Handy–Bessis bounds for the potential 2/r⁴ + 5/r + 4r + r² (three dimensions, ℓ = 2)

A particle in three dimensions has H = p² + V(r), with V = 2/r⁴ + 5/r + 4r + r² and ħ = 2m = 1. Its angular momentum is ℓ = 2. Bound the lowest level of this sector, E₀.

Bounds, including derived ones, are rounded outwards (lower ones down, upper ones up). Widths and widening factors come from the printed numbers, and keep two significant digits.

The reduced radial function u obeys −u″ + Uu = Eu, with U = 2r⁻⁴ + 6r⁻² + 5r⁻¹ + 4r + r², and vanishes at the origin faster than any power. The lowest state has no node, so μₜ = ∫rᵗu dr are the moments of a positive measure. For a test function h, (H − E)h = R with
  R = −h″ + (r² + 4r + 5r⁻¹ + 6r⁻² + 2r⁻⁴ − E)h.
At E = E₀, ∫Ru dr = 0. Taking h = rᵗ for any integer t gives
  μₜ₊₂ + 4μₜ₊₁ − Eμₜ + 5μₜ₋₁ − (t + 2)(t − 3)μₜ₋₂ + 2μₜ₋₄ = 0
With μ₀ = 1, in terms of E, μ₁, μ₋₁, μ₂, μ₋₂ and μ₃,
  μ₋₄ = 0.5E − 2μ₁ − 2.5μ₋₁ − 0.5μ₂ − 3μ₋₂
  μ₋₅ = 3 − 0.5μ₁ − Eμ₁ + 6μ₋₁ + 0.5Eμ₋₁ + 4μ₂ − 2.5μ₋₂ + μ₃
  μ₋₃ = −2.5 + 0.5Eμ₁ − 3μ₋₁ − 2μ₂ − 0.5μ₃
  μ₋₆ = 5.75 − 1.25Eμ₁ + 5.5μ₋₁ + 5μ₂ + 0.5Eμ₋₂ + 1.25μ₃

Their Hankel matrix must be positive, also when weighted by r. Where that fails, some h has R > 0, which the integral above forbids at E₀. At E = 16.5,
  h = r³ − 8r² + 21.8r − 23.84 + 13r⁻¹ − 3.5r⁻² + 0.4r⁻³
  h″ = 6r − 16 + 26r⁻³ − 21r⁻⁴ + 4.8r⁻⁵
  R = r⁵ − 4r⁴ − 26.7r³ + 200.36r² − 482.06r + 518.86 − 214.5r⁻¹ − 34.69r⁻² + 71.5r⁻³ − 45.68r⁻⁴ + 23.6r⁻⁵ − 7r⁻⁶ + 0.8r⁻⁷
R is positive for r > 0, with minimum 0.090 at r ≈ 1.53. As h > 0 too, the local energy E + R/h exceeds E, and E₀ > 16.5 (Barta).
At E = 19,
  h = r⁴ − 13r³ + 65r² − 157.2r + 196.04 − 135.3r⁻¹ + 53r⁻² − 11r⁻³ + r⁻⁴
  h″ = 12r² − 78r + 130 − 270.6r⁻³ + 318r⁻⁴ − 132r⁻⁵ + 20r⁻⁶
  R = r⁶ − 9r⁵ − 6r⁴ + 354.8r³ − 1738.76r² + 3960.66r − 4736.96 + 2782.7r⁻¹ − 420.26r⁻² − 377.6r⁻³ + 318.08r⁻⁴ − 199.6r⁻⁵ + 92r⁻⁶ − 22r⁻⁷ + 2r⁻⁸
R is positive for r > 0, with minimum 0.078 at r ≈ 1.16. Here h changes sign at r ≈ 0.879 and 3.15. Kept only where h < 0, so that hR < 0, the test function is a trial state of energy below E, so E₀ < 19.
The table has the best bounds found as more moments are used, each with an exactly checked h. Diagonalization guides the search for E. The interval's width is relative to the first excitation energy in this sector, E₁ − E₀ ≈ 5.42.

moments | matrix size | E₀ | width | seconds
r⁻⁴ to r² | 4 | ≥ 14.6 | — | 0.02
r⁻⁵ to r³ | 5 | ≥ 14.6 | — | 0.02
r⁻⁶ to r⁴ | 6 | ≥ 15.4 | — | 0.03
r⁻⁷ to r⁵ | 7 | [16.7, 40.0] | 4.3 | 0.06
r⁻⁸ to r⁶ | 8 | [16.7, 18.5] | 0.33 | 0.05
r⁻⁹ to r⁷ | 9 | [17.13, 18.3] | 0.22 | 0.06
r⁻¹¹ to r⁹ | 11 | [17.45, 17.63] | 0.033 | 0.09
r⁻¹³ to r¹¹ | 13 | [17.561, 17.608] | 0.0087 | 0.1
r⁻¹⁵ to r¹³ | 15 | [17.5721, 17.5784] | 0.0012 | 0.2
r⁻¹⁷ to r¹⁵ | 17 | [17.5737, 17.57512] | 2.6×10⁻⁴ | 0.3
r⁻²¹ to r¹⁹ | 21 | [17.574867, 17.574893] | 4.8×10⁻⁶ | 0.5

With moments from r⁻¹¹ to r⁹: leaving out the matrix weighted by r widens the interval to [16.1, 478.6], by a factor of 2600.

E₀ is concave in the coefficient of r² in V, with slope ⟨r²⟩. The same method gives E₀ ≥ 17.259413 at 0.9 and E₀ ≥ 17.881855 at 1.1. The chords to E₀ ≤ 17.574893 at 1 put ⟨r²⟩ in [3.069, 3.155], and diagonalization gives 3.111.

Let E* be the lowest level for ℓ = 3. With test functions h,
  R = −h″ + (r² + 4r + 5r⁻¹ + 12r⁻² + 2r⁻⁴ − E)h
  μₜ₊₂ + 4μₜ₊₁ − Eμₜ + 5μₜ₋₁ − (t + 3)(t − 4)μₜ₋₂ + 2μₜ₋₄ = 0
  μ₋₄ = 0.5E − 2μ₁ − 2.5μ₋₁ − 0.5μ₂ − 6μ₋₂
  μ₋₅ = 10.5 − 0.5μ₁ − 2.5Eμ₁ + 30μ₋₁ + 0.5Eμ₋₁ + 10μ₂ − 2.5μ₋₂ + 2.5μ₃
  μ₋₃ = −2.5 + 0.5Eμ₁ − 6μ₋₁ − 2μ₂ − 0.5μ₃
At E = 18.7,
  h = r³ − 9r² + 28.4r − 38.26 + 25.5r⁻¹ − 8r⁻² + r⁻³
  h″ = 6r − 18 + 51r⁻³ − 48r⁻⁴ + 12r⁻⁵
  R = r⁵ − 5r⁴ − 26.3r³ + 248.64r² − 697.62r + 861.462 − 356.35r⁻¹ − 196.02r⁻² + 253.1r⁻³ − 119.52r⁻⁴ + 51r⁻⁵ − 16r⁻⁶ + 2r⁻⁷
R is positive for r > 0, with minimum 0.023 at r ≈ 1.64. Also h > 0, so E* > 18.7.
Moments from r⁻²¹ to r¹⁹ put E* in [19.813173, 19.813218], and E* − E₀ in [2.238280, 2.238351].